A ring of 25 squares around 1/2 of a flux quantum

· · A · · · ·
· B C D E F G
· H I ○ ○ J K
· L ○ ○ M N O
P Q R ○ S T ·
U V W X Y · ·

A flux f = 1/2 threads the hole ○, and the lettered unit squares are field-free, with Neumann walls. Bound the lowest eigenvalue λ₁ of the continuum magnetic Laplacian.

Bounds, including those on the difference between two levels, are rounded outwards (lower ones down, upper ones up). Gaps and that difference come from the printed bounds.

For an upper bound, let ψ have constant modulus, and let its phase change only across the strips from the hole to the outside: D, E, L and X of length 1; HI, JK, RW and ST of length 2; ACI, MNO, MSY and PQR of length 3. They cross at right angles in I, M, R and S, and add like resistors, to Σ1/length = 22/3, so λ₁ ≤ π²/(25×22/3) ≤ 0.0539.

From below, split ψ into its means on the squares and a remainder, which costs at least π². That gives 1/λ₁ ≤ 1/a + 1/π², where a is the lowest level of the squares' graph Laplacian, with the phase π on WX. Less 0.031, that matrix has these Gaussian pivots:

square | neighbours | diagonal | pivot
A | C | 0.969 | 0.969
B | C H | 1.969 | 1.969
C | A B D I | 3.969 | 2.429
D | C E | 1.969 | 1.557
E | D F | 1.969 | 1.327
F | E G J | 2.969 | 2.215
G | F K | 1.969 | 1.518
H | B I L | 2.969 | 2.307
I | C H | 1.969 | 0.637
J | F K N | 2.969 | 2.346
K | G J O | 2.969 | 1.562
L | H Q | 1.969 | 1.006
M | N S | 1.969 | 1.969
N | J M O T | 3.969 | 2.817
O | K N | 1.969 | 0.648
P | Q U | 1.969 | 1.969
Q | L P R V | 3.969 | 2.416
R | Q W | 1.969 | 1.555
S | M T Y | 2.969 | 2.271
T | N S | 1.969 | 0.400
U | P V | 1.969 | 1.317
V | Q U W | 2.969 | 1.155
W | R V X | 2.969 | 0.542
X | W Y | 1.969 | 0.124
Y | S X | 1.969 | 0.00015

All 25 are positive, so a > 0.031 and λ₁ ≥ 0.0309. On Crouzeix–Raviart triangles of diameter h:

h | edges | Liu's bound | linear Ritz | gap/Ritz | time
1 | 169 | 0.0336 | 0.0414 | 19% | 20 ms
1/2 | 638 | 0.0355 | 0.0387 | 8.3% | 50 ms
1/4 | 2476 | 0.0364 | 0.0377 | 3.4% | 70 ms
1/8 | 9752 | 0.03677 | 0.03727 | 1.3% | 0.4 s

Given Liu's bound on a higher level, Lehmann–Goerisch with quartic elements encloses two.

f | graph bound | given | λ₁ | λ₂ | strips' bound
1/16 | 0.000501 | λ₃ ≥ 0.178 | 0.0006149 to 0.0006150 | 0.1164 to 0.1165 | 3π²/35200 ≤ 0.000842
1/8 | 0.00199 | λ₃ ≥ 0.188 | 0.002457 to 0.002458 | 0.1068 to 0.1069 | 3π²/8800 ≤ 0.00337
1/4 | 0.00799 | λ₃ ≥ 0.213 | 0.009784 to 0.009785 | 0.08271 to 0.08272 | 3π²/2200 ≤ 0.0135
3/8 | 0.0177 | λ₃ ≥ 0.234 | 0.02183 to 0.02184 | 0.05908 to 0.05909 | 27π²/8800 ≤ 0.0303
7/16 | 0.0240 | λ₃ ≥ 0.24 | 0.02952 to 0.02953 | 0.04839 to 0.04840 | 147π²/35200 ≤ 0.0413
1/2 | 0.0309 | λ₃ ≥ 0.242 | 0.037013 to 0.037015 | 0.039889 to 0.039892 | 3π²/550 ≤ 0.0539

At f = 1/2 they avoid crossing by 0.00287 to 0.00288, and the lower quartic state has these probabilities, in percent and uncertified:

  ·   · 0.2   ·   ·   ·   ·
  · 0.6 0.2 0.1 1.2 3.1 4.1
  · 1.1 0.6   ○   ○ 4.4 4.7
  · 2.9   ○   ○ 6.3 5.7 5.4
5.2 4.9 5.5   ○ 6.6 6.4   ·
5.6 5.7 6.0 6.6 6.9   ·   ·